NH₃⁹⁺ as a butterfly: a two-sided bound from Temple's inequality, with the next level bounded by Sturmians

An electron moves around these fixed nuclei, with positions (x, y, z) in bohr:
  1: charge 7 at (0, 0.001, 0)
  2: charge 1 at (0, −0.119, 0)
  3: charge 1 at (0.09, −0.059, 0.054)
  4: charge 1 at (−0.09, −0.059, 0.054)
E is the ground-state energy. In atomic units, without the constant repulsion between the nuclei, H = −∇²/2 + V, where V is the sum over the nuclei of −(charge)/(distance from the nucleus). Write Δ for ∇².
A variational calculation with many Gaussians gives E ≈ −42.413 (computed). It guides the search, but the proof does not rely on it. The task is to bound E from both sides, without a basis set. Proved bounds are rounded outwards at each step, and the window comes from the printed bounds.

Let E₁ be the next level among states that are even in x, as the lowest one is. On these states (H − E)(H − E₁) ≥ 0, as no level lies between. For a trial state with mean ⟨H⟩ < E₁ and variance σ² = ⟨H²⟩ − ⟨H⟩², that gives
  ⟨H⟩ − σ²/(E₁ − ⟨H⟩) ≤ E ≤ ⟨H⟩ (Temple's inequality).
E₁ may be replaced by a proved lower bound that is still above ⟨H⟩, but not by a variational estimate, which is too high. So first bound E₁ from below.

Let T = (k² − ∇²)/2. By the Birman–Schwinger principle, H has as many levels below −k²/2 as −kT⁻¹V has eigenvalues above k. For one nucleus of charge Z, that operator's eigenvalues are Z/n, and its eigenfunctions are the Sturmians of shell n, which are hydrogen-like orbitals that all have the exponent k. Keep the shells n ≤ N on each nucleus, and raise its other eigenvalues to Z/(N + 1). In the inner product ⟨f|T|g⟩, that gives
  −kT⁻¹V ≤ C + F,
where the number C is the sum of Z/(N + 1) over the nuclei, and F is the sum of Z(1/n − 1/(N + 1)) times the projection on each shell that is kept. F has finite rank, so its eigenvalues are those of a small matrix of the Sturmians' overlaps. These are polynomials times exponentials, such as (1 + kR) exp(−kR) for two 1s Sturmians a distance R apart. If C plus F's second largest eigenvalue on these states is at most k, then E₁ ≥ −k²/2. Each step tries one more shell on each group of nuclei, up to N = 3, and keeps the best if it gains enough. Here are the smallest such k, rounded up, as shells are added, where N is listed for the groups of nuclei {1}, {2} and {3, 4}:
  N | size of the matrix | C | k | F's two largest eigenvalues | −k²/2, rounded down
  1, 1, 1 | 3 | 5.000 | 5.16 | 4.687, 0.151 | −14
One more step, not shown, raises the bound by less than 5% of its distance from the computed E, so it is not kept. At k = 5.16, the condition was verified in interval arithmetic, which proves E₁ ≥ −14.

Terms that are alike share a coefficient, and are written as sums:
  Σ is over all the nuclei
  Σ_A is over nucleus 1
  Σ_B is over nucleus 2
  Σ_L is over the pairs (1, 3) and (1, 4), 0.12 apart
  Σ_M is over the pairs (2, 3) and (2, 4), 0.12 apart
  Σ_T is over the triples (1, 2, 3) and (1, 2, 4)
Inside a sum, a, b and d are the electron's distances from the first, second and third nucleus. So |∇a| = 1 and Δa = 2/a, and c = ∇a·∇b is the cosine of the angle between the directions to the two nuclei. Also r² = x² + y² + z².

Now take ψ = P, with P a combination of Slater-like functions, so that Hψ = VP − ΔP/2. The variance is the mean square of Hψ/ψ − ⟨H⟩, the deviation of the local energy. The tables of regions show where that is large, but do not steer the search. Each round scans a fixed list of functions, with exponents and constants sized from the variational calculation, skipping any that are nearly combinations of those in use. Of the candidates that do not raise ⟨H⟩ too far, it keeps the one that gives the least σ². The others shown are sampled afterwards, favouring a low σ² or ⟨H⟩ but leaving out near-ties with the one kept. These rounds are only computed, and the last state is then treated rigorously.

Using the computed E, draw an exponent at random near 0.9√(−2E), and round it. Start with equal orbitals on all the nuclei, P = Σ(exp(−8.8a)).
Then ⟨H⟩ ≈ −39.0 and σ² ≈ 930. Temple's correction is about 930/25 ≈ 37.

Round 1. The variance comes from these regions:
  region | probability | share of σ² | mean deviation there
  within 0.05 of nucleus 1 | 2% | 26% | −80
  within 0.05 of nucleus 2 | 3% | 19% | 50
  within 0.05 of nucleus 3 or 4 | 4% | 39% | 60
  in between | 84% | 16% | −2
  over 0.3 from every nucleus | 7% | under 0.5% | −1.7
Some of the candidates have these Laplacians:
  f = Σ_B(exp(−8.8a)/(0.2 + a)), Δf = Σ_B((−17.6/(a(0.2 + a)) + 77.44/(0.2 + a) − 2/(a(0.2 + a)²) + 17.6/(0.2 + a)² + 2/(0.2 + a)³) exp(−8.8a)).
  f = Σ_A(exp(−8.8a)), Δf = Σ_A((77.44 − 17.6/a) exp(−8.8a)).
  f = Σ_M(exp(−8.8a)/(0.2 + b)), Δf = Σ_M((−17.6/(a(0.2 + b)) + 77.44/(0.2 + b) − 2/(b(0.2 + b)²) + 17.6c/(0.2 + b)² + 2/(0.2 + b)³) exp(−8.8a)).
  f = Σ_L((a − b) exp(−8.8a)), Δf = Σ_L((2/a − 17.6(a − b)/a − 2/b + 17.6(c − 1) + 77.44(a − b)) exp(−8.8a)).
  f = Σ_L(b exp(−8.8a)), Δf = Σ_L((2/b − 17.6b/a + 77.44b − 17.6c) exp(−8.8a)).
With the coefficients that minimize σ² for each of the 90 candidates, the results include:
  function | its coefficient | ⟨H⟩ | σ²
  Σ_B(exp(−8.8a)/(0.2 + a)) | −0.096 | −39.43 | 794
  Σ_A(exp(−8.8a)) | 7.8 | −42.37 | 42.0
  Σ_M(exp(−8.8a)/(0.2 + b)) | −0.12 | −39.73 | 721
  Σ_L((a − b) exp(−8.8a)) | −4.4 | −41.43 | 468
  Σ_L(b exp(−8.8a)) | 11 | −39.48 | 255
Keep Σ_A(exp(−8.8a)). Rounded, P = Σ(exp(−8.8a)) + 8 Σ_A(exp(−8.8a)).
Then ⟨H⟩ ≈ −42.4 and σ² ≈ 42. Temple's correction is about 42/28 ≈ 1.5.

Round 2. The variance comes from these regions:
  region | probability | share of σ² | mean deviation there
  within 0.05 of nucleus 1 | 5% | 51% | 10
  within 0.05 of nucleus 2 | 2% | 10% | 4
  within 0.05 of nucleus 3 or 4 | 3% | 24% | 7
  in between | 84% | 15% | −1.0
  over 0.3 from every nucleus | 6% | under 0.5% | 1.2
Some of the candidates have these Laplacians:
  f = Σ_M((a² − b²) exp(−15a)), Δf = Σ_M((−90a + 30b²/a + 225a² − 225b² + 60bc) exp(−15a)).
  f = Σ_L((a − b)² exp(−4.4a − 4.4b)), Δf = Σ_L((4(a − b)/a − 8.8(a − b)²/a − 4(a − b)/b − 8.8(a − b)²/b + 4(1 − c) + 38.72(1 + c)(a − b)²) exp(−4.4a − 4.4b)).
With the coefficients that minimize σ² for each of the 89 candidates, the results include:
  function | its coefficient | ⟨H⟩ | σ²
  Σ_M((a² − b²) exp(−15a)) | 7.2 | −42.37 | 37.9
  Σ_L((a − b) exp(−8.8a)) | 14 | −42.39 | 6.08
  Σ_L((a − b)² exp(−4.4a − 4.4b)) | −28 | −42.40 | 8.32
Keep Σ_L((a − b) exp(−8.8a)). Rounded, P = Σ(exp(−8.8a)) + 22 Σ_A(exp(−8.8a)) + 14 Σ_L((a − b) exp(−8.8a)).
Then ⟨H⟩ ≈ −42.39 and σ² ≈ 6.1. Temple's correction is about 6.1/28 ≈ 0.22.

Round 3. The variance comes from these regions:
  region | probability | share of σ² | mean deviation there
  within 0.05 of nucleus 1 | 5% | 9% | 2.1
  within 0.05 of nucleus 2 | 2% | 19% | −8
  within 0.05 of nucleus 3 or 4 | 3% | 38% | 5
  in between | 84% | 32% | −0.3
  over 0.3 from every nucleus | 6% | 2% | 1.3
Some of the candidates have these Laplacians:
  f = Σ_A(a² exp(−30a)), Δf = Σ_A((6 − 180a + 900a²) exp(−30a)).
  f = Σ_M(exp(−4.4a − 4.4b)), Δf = Σ_M((−8.8/a − 8.8/b + 38.72(1 + c)) exp(−4.4a − 4.4b)).
  f = exp(−8.8√(0.03 + r²)), Δf = (77.44r²/(0.03 + r²) + 8.8r²/((0.03 + r²)√(0.03 + r²)) − 26.4/√(0.03 + r²)) exp(−8.8√(0.03 + r²)).
  f = Σ_A(exp(−8.8a)/(0.2 + a)), Δf = Σ_A((−17.6/(a(0.2 + a)) + 77.44/(0.2 + a) − 2/(a(0.2 + a)²) + 17.6/(0.2 + a)² + 2/(0.2 + a)³) exp(−8.8a)).
With the coefficients that minimize σ² for each of the 88 candidates, the results include:
  function | its coefficient | ⟨H⟩ | σ²
  Σ_A(a² exp(−30a)) | 160 | −42.388 | 5.50
  Σ_T(exp(−3a − 3b − 3d)) | 8.4 | −42.408 | 0.974
  Σ_M(exp(−4.4a − 4.4b)) | 27 | −42.404 | 1.36
  exp(−8.8√(0.03 + r²)) | 2.8 | −42.374 | 4.91
  Σ_A(exp(−8.8a)/(0.2 + a)) | −0.34 | −42.378 | 4.77
  Σ_L((a − b)² exp(−4.4a − 4.4b)) | −21 | −42.400 | 2.56
Keep Σ_T(exp(−3a − 3b − 3d)). Rounded, P = Σ(exp(−8.8a)) + 60 Σ_A(exp(−8.8a)) + 28 Σ_L((a − b) exp(−8.8a)) + 8.4 Σ_T(exp(−3a − 3b − 3d)).
Then ⟨H⟩ ≈ −42.408 and σ² ≈ 0.99. Temple's correction is about 0.99/28 ≈ 0.035.
One more round finds a smaller σ², but it is below the search's preset floor on σ², so that state is not kept, and the search stops.

For the last state kept, integration with interval arithmetic on boxes, with separate bounds at the nuclei and far away, gives −42.4111 ≤ ⟨H⟩ ≤ −42.4054 and σ² ≤ 0.992. Temple's correction is at most 0.992/28.4 ≤ 0.0350, which proves −42.4461 ≤ E ≤ −42.4054, a window of 0.041.